Quantum energy of scalar vibrations on the stacked Lieb lattice with two types of bond at T = 1/4

The infinite stacked Lieb lattice has sites A, B and C in each cell (r₁,r₂,r₃). With a bare letter meaning cell 0, the bonds of type 1 are the translates of A–B, A–B(−1,0,0), A–C and A–C(0,−1,0); those of type 2 are the translates of A–A(0,0,1), B–B(0,0,1) and C–C(0,0,1). Each site has one displacement u, with mass 1 and a pinning energy (1/2)u². Bonds have energy ½κ(u − u′)², with κ = 2 on type 1 and 1 on type 2. With ħ and Boltzmann's constant 1, bound W, the excess of the quantum over the classical mean energy per mode.

Bounds are rounded outwards (lower ones down, upper ones up), and the gaps between them come from the printed numbers.

W is the mean of g = T(y coth y − 1), y = 2√x, over the eigenvalues x = ω² of D, the matrix of force constants. As a sum of 2Tx/(x + ν²) over Matsubara frequencies ν, g(x) has derivatives of alternating sign. The absolute entries of D map the site weights (2, 1, 1) to (34, 17, 17), at most 17 times as much, so x ≤ 17, and pinning gives x ≥ 1.

Summing the squares in a row of Dᵏ gives the diagonal of D²ᵏ.
At A, D²: 11² + 4×2² + 2×1² = 139; D⁴: 139² + 4×36² + 2×22² + 12×4² + 2×1² = 25667; D⁶: 1861² + 4×546² + 2×414² + 4×116² + 8×108² + 2×33² + 8×12² + 12×8² + 8×6² + 2×1² = 5150101; D⁸: 25667² + 4×7992² + 2×7312² + 4×2440² + 8×2160² + 2×826² + 8×464² + 12×288² + 8×216² + 2×44² + 28×32² + 8×24² + 4×16² + 8×8² + 2×1² = 1086847219.
At B and C, D²: 7² + 2×2² + 2×1² = 59; D⁴: 59² + 2×36² + 2×14² + 10×4² + 2×1² = 6627; D⁶: 585² + 2×546² + 2×174² + 4×108² + 6×100² + 2×21² + 12×12² + 6×8² + 4×6² + 2×1² = 1108805; D⁸: 2×7992² + 6627² + 2×2256² + 4×2160² + 6×1832² + 12×400² + 2×346² + 6×288² + 4×216² + 14×32² + 2×28² + 12×24² + 14×16² + 4×8² + 2×1² = 223510451.

For k = 0, 1, …, the moments mₖ = ⟨xᵏ⟩ begin 1, 25/3, 257/3, 3031/3, 38921/3, 175545, 7367711/3, 35145347. The means of (17 − x)xᵏ begin 26/3, 56, 446, 4202, 135022/3, 1585084/3. Those of (x − 1)xᵏ begin 22/3, 232/3, 2774/3, 35890/3, 487714/3, 6841076/3, and with both factors 142/3, 390, 3756, 122416/3.

A Gauss, Radau or Lobatto rule replaces the spectrum by a few weighted nodes with the same moments up to order K, fixing none, one or both ends of x's range as nodes. The others are the roots of a polynomial that is orthogonal under the weight which vanishes at those ends. The rule integrates a Hermite interpolant of g, whose remainder has one sign, so rules with a node at 1 give lower bounds and the others upper bounds.
K = 1: Lobatto gives (13/24) g(1) + (11/24) g(17) ≈ 0.1455 + 0.8303, so W ≥ 0.975.
   Gauss gives g(25/3), so W ≤ 1.194.
K = 2: Radau gives (73/315) g(1) + (242/315) g(116/11) ≈ 0.062 + 1.055, so W ≥ 1.117.
   Radau gives (338/411) g(84/13) + (73/411) g(17) ≈ 0.840 + 0.322, so W ≤ 1.162.
K = 3: Lobatto gives (547/4112) g(1) + 0.7463 g(585/71) + 0.12065 g(17) ≈ 0.0357 + 0.8846 + 0.2186, so W ≥ 1.138.
   Gauss, from the roots of 73x² − 1334x + 4863, gives 0.5978 g(5.030) + 0.4022 g(13.24) ≈ 0.5211 + 0.6312, so W ≤ 1.153.
K = 4: Radau, from the roots of 1801x² − 36503x + 157851, gives 0.06452 g(1) + 0.6239 g(6.254) + 0.31162 g(14.014) ≈ 0.0173 + 0.6242 + 0.5054, so W ≥ 1.1469.
   Radau, from the roots of 547x² − 8581x + 27297, gives 0.48470 g(4.4348) + 0.448261 g(11.2526) + 0.06704 g(17) ≈ 0.38941 + 0.63978 + 0.12145, so W ≤ 1.1507.
K = 5: Lobatto, from the roots of 57789x² − 1049878x + 4064724, gives 0.04492 g(1) + 0.56092 g(5.5942) + 0.3501814 g(12.57322) + 0.043975 g(17) ≈ 0.01207 + 0.52322 + 0.53331 + 0.07966, so W ≥ 1.1482.
   Gauss, from the roots of 23835x³ − 631747x² + 4853096x − 10404102, gives 0.3085 g(3.607) + 0.4555 g(8.277) + 0.2360 g(14.62) ≈ 0.2161 + 0.5414 + 0.3922, so W ≤ 1.1497.
K = 6: Radau, from the roots of 3079459x³ − 91513062x² + 827507373x − 2211193639, gives 0.02964 g(1) + 0.447875 g(4.84417) + 0.33292 g(9.8991) + 0.189562 g(14.9740) ≈ 0.00796 + 0.38105 + 0.44050 + 0.31938, so W ≥ 1.14889.
   Radau, from the roots of 3312501x³ − 78784722x² + 533072555x − 996139185, gives 0.2154666 g(3.1147) + 0.476856 g(7.13199) + 0.2799118 g(13.53734) + 0.02776598 g(17) ≈ 0.136594 + 0.517556 + 0.444964 + 0.050300, so W ≤ 1.14942.

Gaps are relative to the last row's midpoint, W ≈ 1.15, and some odd K are skipped.
K | W ≥ | W ≤ | gap/W
6 | 1.14889 | 1.14942 | 0.046%
7 | 1.14908 | 1.14930 | 0.019%
8 | 1.149178 | 1.149254 | 0.0066%
10 | 1.149217 | 1.149229 | 0.0010%
12 | 1.1492228 | 1.1492247 | 0.00017%
13 | 1.14922339 | 1.14922414 | 6.5×10⁻⁵%
These rules and 16 exact moments took 0.1 s. The Wigner–Kirkwood series begins 25/9 − 1028/135 + 13856/405 − 2490944/14175 ≈ −146.4, with growing terms. Over a range of T, K = 8 gives:
T | W ≥ | W ≤
1 | 0.600858 | 0.600859
1/2 | 0.917341 | 0.917344
1/4 | 1.149178 | 1.149254
1/8 | 1.27365 | 1.27384
1/16 | 1.33615 | 1.33634

The derivatives of √x and ln x alternate too, so the K = 13 rules put the zero-point energy per mode at 1.3987685 ≤ ⟨ω⟩/2 ≤ 1.3987748. Applied to T ln(2 sinh y), which includes the classical T ln(ω/T), they give the whole free energy per mode, 1.3986931 ≤ f ≤ 1.3987023.